The best order of 4 unequal line charges in a linear harmonic trap

4 classical particles move on the x axis: 2 of kind A (charge q = 2, trap energy 2x²), 1 of kind B (charge q = 3, trap energy 2x²) and 1 of kind C (charge q = 4, trap energy 1.5x²). A pair at distance r adds −qq′ ln r. Find the order in the ground state, and enclose its energy E₀.

Bounds, including the cost of other orders, are rounded outwards (lower ones down, upper ones up), and the closest rival's energy down and its slack up. Percentages come from the printed bounds.

Clusters first. Write each trap energy as kx²/2. The k total 15, so Lagrange's identity bounds the trap energy below by Σ_pairs kk′r²/30, and each pair can be minimized alone.
pair | number | energy | best r | minimum
AA | 1 | (8/15)r² − 4 ln r | 1.936 | −0.6435
AB | 2 | (8/15)r² − 6 ln r | 2.372 | −2.1817
AC | 2 | (2/5)r² − 8 ln r | 3.162 | −5.2103
BC | 1 | (2/5)r² − 12 ln r | 3.873 | −10.2483
So E₀ ≥ −25.68. The sum of a triple's three such pair energies has the minimum (certified as below) AAB −3.621 (×1), AAC −9.945 (×1), BAC −16.820 (×2). Each pair lies in 2 triples, and dividing the total by 2 gives E₀ ≥ −23.61.

In a fixed order each pair energy is convex in x′ − x, so it lies above its tangent at trial positions, a constant force qq′/r. The particles then decouple. With G the net force on one from the others, minimizing kx²/2 − Gx gives E ≥ E_trial − Σ (kx − G)²/(2k) for that whole order. Take BAAC at −2.1, −0.5, 0.6, 2.8. For each later particle, a row gives the distance, the pair energy and the force on that particle.
B₁ | 1.6, −2.82, 3.75 | 2.7, −5.96, 2.222 | 4.9, −19.071, 2.449
A₂ | 1.1, −0.381, 3.636 | 3.3, −9.551, 2.424
A₃ | 2.2, −6.308, 3.636
particle | G | kx | slack
B₁ | −8.421 | −8.4 | 5.51×10⁻⁵
A₂ | −2.31 | −2 | 0.0120
A₃ | 2.222 | 2.4 | 0.00396
C₄ | 8.509 | 8.4 | 0.00198
The rows' pair energies sum to −27.851 − 9.932 − 6.308, and the trap adds 21.800. The minimum for BAAC is therefore in [−22.309, −22.290].

trial for BAAC | lower | upper | gap/(Σ_pairs qq′)
equal spacing 1.6 from −2.2, matched to the equilibrium | −24.8 | −21.0 | 8.6%
equilibrium rounded to 0.1 | −22.309 | −22.290 | 0.043%
equilibrium rounded to 0.01 | −22.30127 | −22.30098 | 0.00066%
equilibrium rounded to 0.001 | −22.3011349 | −22.3011301 | 1.1×10⁻⁵%
Here Σ_pairs qq′ = 44. Measured from the final upper bound, the cluster bounds leave 7.7% and 3.0%.

The closest rival, ABAC, taken at −2, −0.7, 0.6, 2.9, has the unbalanced forces 0.214, −0.533, 0.276, −0.256, so it can't go below its energy less its slack, −19.404 − 0.062 = −19.466. Certifying all 6 orders (up to reflection) at their equilibria, in interval arithmetic, took under 0.01 s.
rank | order | spacings | E, at least
1 | BAAC | 1.57, 1.11, 2.24 | −22.3011324
2 | ABAC | 1.25, 1.35, 2.25 | −19.43
3 | AABC | 1.12, 1.31, 2.41 | −19.12
4 | ACAB | 1.30, 1.58, 1.58 | −13.48
5 | AACB | 1.11, 1.50, 1.82 | −12.71
6 | ABCA | 1.23, 1.85, 1.29 | −10.35
The first equilibrium's energy is at most −22.3011323. So −22.3011324 ≤ E₀ ≤ −22.3011323, and the ground state is BAAC. Any inequivalent order costs at least 2.8 more, about 6.4% of Σ_pairs qq′.